A particle in a wavy disc with the harmonics 1, 2 and 6

A hard wall follows (ρ cos t, ρ sin t), with ρ = 1 + 0.4 cos t + 0.1 cos 2t + 0.02 cos 6t. Bound the lowest eigenvalue λ of the continuum −∇² inside.

Bounds, including those on the sums u and v, are rounded outwards (lower ones down, upper ones up). Percentages come from the printed bounds.

The area is 1.0852π, so Faber–Krahn gives λ ≥ 5.329. In polar coordinates, these two sums solve −∇²ψ = k²ψ exactly, for k = 2.29 and 2.35:

u = J₀(2.29r) + 0.94 J₁(2.29r) cos θ + 0.49 J₂(2.29r) cos 2θ − 0.01 J₃(2.29r) cos 3θ − 0.52 J₄(2.29r) cos 4θ + 2.3 J₅(2.29r) cos 5θ − 2 J₆(2.29r) cos 6θ
v = J₀(2.35r) + 1.1 J₁(2.35r) cos θ + 0.49 J₂(2.35r) cos 2θ + 0.05 J₃(2.35r) cos 3θ − 0.54 J₄(2.35r) cos 4θ + 2.2 J₅(2.35r) cos 5θ − 1.9 J₆(2.35r) cos 6θ

Along the part of the wall that symmetry doesn't repeat, with each term rounded to four decimals and left out if that gives zero:

t | r | u on the wall | v on the wall
0° | 1.520 | −0.3774 + 0.1367 + 0.2259 − 0.0038 − 0.1048 + 0.1811 − 0.0495 = 0.0082 | −0.3889 + 0.1179 + 0.2200 + 0.0198 − 0.1164 + 0.1915 − 0.0535 = −0.0096
15° | 1.473 | −0.3593 + 0.1729 + 0.2004 − 0.0026 − 0.0481 + 0.0414 = 0.0047 | −0.3745 + 0.1631 + 0.1966 + 0.0135 − 0.0536 + 0.0439 = −0.0110
30° | 1.376 | −0.3072 + 0.2284 + 0.1189 + 0.0398 − 0.1053 + 0.0296 = 0.0042 | −0.3290 + 0.2357 + 0.1181 + 0.0445 − 0.1119 + 0.0322 = −0.0104
45° | 1.283 | −0.2382 + 0.2406 + 0.0021 + 0.0644 − 0.0640 = 0.0049 | −0.2650 + 0.2595 − 0.0110 + 0.0724 − 0.0683 = −0.0124
60° | 1.170 | −0.1332 + 0.2105 − 0.1146 + 0.0025 + 0.0241 + 0.0305 − 0.0124 = 0.0074 | −0.1639 + 0.2344 − 0.1161 − 0.0132 + 0.0272 + 0.0326 − 0.0135 = −0.0125
75° | 1.017 | 0.0401 + 0.1301 − 0.1778 + 0.0013 − 0.0151 + 0.0315 = 0.0101 | 0.0078 + 0.1487 − 0.1822 − 0.0069 − 0.0171 + 0.0339 = −0.0158
90° | 0.880 | 0.2151 − 0.1745 − 0.0182 + 0.0025 = 0.0249 | 0.1848 − 0.1802 − 0.0207 + 0.0028 = −0.0133
105° | 0.810 | 0.3082 − 0.1416 − 0.1355 − 0.0008 − 0.0067 − 0.0110 = 0.0126 | 0.2800 − 0.1654 − 0.1403 + 0.0040 − 0.0077 − 0.0119 = −0.0413
120° | 0.770 | 0.3613 − 0.2729 − 0.0728 − 0.0009 + 0.0056 − 0.0045 − 0.0012 = 0.0146 | 0.3345 − 0.3199 − 0.0756 + 0.0050 + 0.0064 − 0.0048 − 0.0013 = −0.0557
135° | 0.717 | 0.4312 − 0.3813 − 0.0005 + 0.0086 + 0.0045 = 0.0625 | 0.4065 − 0.4487 + 0.0029 + 0.0098 + 0.0049 = −0.0246
150° | 0.684 | 0.4750 − 0.4609 + 0.0608 + 0.0036 + 0.0044 + 0.0006 = 0.0835 | 0.4517 − 0.5435 + 0.0633 + 0.0041 + 0.0048 + 0.0006 = −0.0190
165° | 0.700 | 0.4534 − 0.5178 + 0.1094 + 0.0005 − 0.0039 − 0.0015 = 0.0401 | 0.4293 − 0.6099 + 0.1138 − 0.0028 − 0.0045 − 0.0016 = −0.0757
180° | 0.720 | 0.4275 − 0.5398 + 0.1319 + 0.0008 − 0.0087 − 0.0065 − 0.0008 = 0.0044 | 0.4026 − 0.6350 + 0.1371 − 0.0042 − 0.0100 − 0.0070 − 0.0009 = −0.1174

A fine grid with a bound on the second derivative proves u ≥ 0.0036 and v ≤ −0.0096 on the whole wall. As v(0) = 1, a nodal domain of v lies inside, so λ ≤ 2.35² = 5.5225. If u were negative somewhere inside, that nodal domain would have the level 2.29², and so by Faber–Krahn an area of at least 1.102π. The area 1.0852π is too small. So u is positive, and by Barta λ ≥ 2.29² = 5.2441, which falls short of the first bound. Linear programs for the coefficients, which must leave a margin for the gaps in the grid, give:

highest order | lower | upper | gap/upper | time
0 | 2.50 | none found | – | 0.1 s
1 | 4.14 | 7.47 | 45% | 0.2 s
2 | 5.11 | 5.58 | 8.4% | 0.2 s
4 | 5.19 | 5.51 | 5.8% | 0.3 s
7 | 5.29 | 5.44 | 2.8% | 0.6 s
11 | 5.357 | 5.382 | 0.46% | 1.5 s
17 | 5.360 | 5.379 | 0.35% | 2.1 s

The best lower bound, 5.360, beats Faber–Krahn by 0.58%.